Local-energy lower bounds in the S sector of a bulk trion X⁻ with masses 1.25 : 1 : 1

Particles 1 and 2 are electrons from different bands, with masses 1.25 and 1, and 3 is a hole of mass 1. They move in a continuous medium with parabolic bands and 1/r potentials. With ħ = e²/ε = 1,
H = p₁²/2.5 + p₂²/2 + p₃²/2 − 1/r₁ − 1/r₂ + 1/r₁₂,
where r₁ and r₂ are measured from particle 3 and p₃ = −p₁ − p₂.
The S sector has L = 0 and even parity. Its continuum starts at E∞ = −5/18, the 1s energy of the exciton (1, 3), whose reduced mass is 5/9. Bound the bottom E₁ of its spectrum from below without knowing any higher level, with gaps relative to |E∞|.

Bounds and the final range are rounded outwards (lower ends down, upper ends up). Gaps come from the printed numbers.

Barta's inequality. Take φ = exp(−S), which needn't be normalizable. Writing ψ = φf gives ⟨H⟩ = ∫ |φ|² Σᵢ|∇ᵢf|²/(2mᵢ) + ⟨Hφ/φ⟩, so E₁ is at least the infimum of the local energy Hφ/φ = V + Σᵢ(ΔᵢS − |∇ᵢS|²)/(2mᵢ). The poles of the potential V cancel if S's slope in each distance is exactly that pair's reduced mass times its attraction, here (5/9) × 1, 0.5 × 1 and −(5/9) × 1. That gives S₀ = (5/9)r₁ + 0.5r₂ − (5/9)r₁₂ and, with θᵢ the angle at particle i,
Hφ/φ = −29/36 + (20/81) cos θ₁ + (5/18) cos θ₂ − (5/18) cos θ₃.
This is least on a straight line, since a stationary triangle would need all three cosines' coefficients to share a strict sign. With particle 1, 2 or 3 in the middle it is −341/324, −361/324 or −1/324, so E₁ ≥ −361/324. Dropping the repulsion and p₃² gives −1.125, which is worse. From above, 126 Hylleraas terms give E₁ ≤ −0.28068.

Cubic corrections. Take S = S₀ + P/(ℓ² + r₁² + r₂²) with ℓ = 4, where the cubic P leaves those slopes unchanged wherever two particles meet. Hφ/φ is concave in P, so the best P solves a convex problem. Its terms were dropped one at a time, always the one least missed on a sample of triangles. The table admits them in the reverse order, and gives the best bound so far:
term added | E₁ ≥ | gap/|E∞|
r₁₂² | −361/324 | 3.0
r₁(r₂² − r₁₂²) | −1.055 | 2.8
r₂(r₁² − r₁₂²) | −0.81 | 1.9
r₂³ | −0.802 | 1.9
r₁³ | −0.718 | 1.6
r₁₂³ | −0.705 | 1.5
[r₁r₂(r₁ + r₂ − r₁₂) + r₁₂(r₁² + r₂²)/2] | −0.562 | 1.0
r₁² | −0.559 | 1.0
r₂² | −0.526 | 0.88
r₁₂(r₁² − r₂²) | −0.526 | 0.88
With all the terms, ℓ = 0.8 gives −0.686, ℓ = 2 gives −0.595 and ℓ = 9 gives −0.604.

Certificates. Clearing denominators turns Hφ/φ − E into a polynomial of degree 11, and its Bernstein coefficients are checked to be nonnegative on boxes of size and shape that cover all triangles, however large. With P's coefficients rounded, which can cost a little,
P = 1.8r₁₂² − 0.23r₁(r₂² − r₁₂²) − 0.17r₂(r₁² − r₁₂²) proves E₁ ≥ −0.813;
P = 1.8r₁₂² − 0.52r₁³ − 0.53r₂³ − 0.45r₁₂³ − 0.66r₁(r₂² − r₁₂²) − 0.65r₂(r₁² − r₁₂²) + 0.75[r₁r₂(r₁ + r₂ − r₁₂) + r₁₂(r₁² + r₂²)/2] proves E₁ ≥ −0.57;
P = 1.2r₁² + 1.1r₂² + 1.5r₁₂² − 0.53r₁³ − 0.53r₂³ − 0.34r₁₂³ − 0.52r₁(r₂² − r₁₂²) − 0.51r₂(r₁² − r₁₂²) + 0.58[r₁r₂(r₁ + r₂ − r₁₂) + r₁₂(r₁² + r₂²)/2] proves E₁ ≥ −0.533. On a few triangles, the local energy of S₀ compares as follows with that for the last P, whose three parts use the unrounded slopes:
r₁, r₂, r₁₂ | Hφ/φ for S₀ | S's three slopes | V | terms linear in S | quadratic term | Hφ/φ
1, 2, 1 | −1.05 | 0.597, 0.435, −0.301 | −0.50 | 0.98 | −0.86 | −0.38
1, 2, 2 | −0.57 | 0.612, 0.472, −0.157 | −1.00 | 1.35 | −0.57 | −0.22
1, 2, 3 | −0.003 | 0.667, 0.539, −0.110 | −1.17 | 1.65 | −0.22 | 0.26
1, 5, 4 | −1.05 | 0.566, 0.0557, 0.0368 | −0.95 | 0.98 | −0.31 | −0.28
1, 5, 6 | −0.003 | 0.648, 0.131, −0.0137 | −1.033 | 1.165 | −0.301 | −0.169
2, 1, 1 | −1.11 | 0.509, 0.530, −0.300 | −0.50 | 0.99 | −0.90 | −0.41
2, 3, 4 | −0.32 | 0.554, 0.326, 0.0144 | −0.58 | 0.47 | −0.35 | −0.46
5, 2, 4 | −0.84 | 0.121, 0.471, 0.0500 | −0.450 | 0.446 | −0.272 | −0.276

What holds the cubic bound down at ℓ = 4. The dual optimum (uncertified) is a distribution over the triangles where Hφ/φ is least. Each row merges nearby triangles and shows the heaviest:
weight | r₁, r₂, r₁₂
49% | 3.15, 3.46, 5.41
25% | infinitely large, as 1.00 : 1.00 : ≈ 0 (flat)
12% | 1.52, 1.52, ≈ 0 (flat)
6% | 3.16, ≈ 0, 3.16 (flat)
5% | ≈ 0, 3.42, 3.42 (flat)
2% | infinitely large, as 1.00 : ≈ 0 : 1.00 (flat)
1% | all others

Higher degrees. Take S = S₀ + P/(ℓ² + r₁² + r₂²)ⁿ, with P of degree 2n + 1 and ℓ from a coarse scan:
n | coefficients | ℓ | E₁ ≥ | gap/|E∞| | seconds
1 | 10 | 4 | −0.526 | 0.88 | 0.6
2 | 40 | 6 | −0.319 | 0.14 | 3
3 | 98 | 4 | −0.28767 | 0.025 | 30
So −0.28767 ≤ E₁ ≤ −0.28068. The binding energy lies between 0.00290 and 0.00990.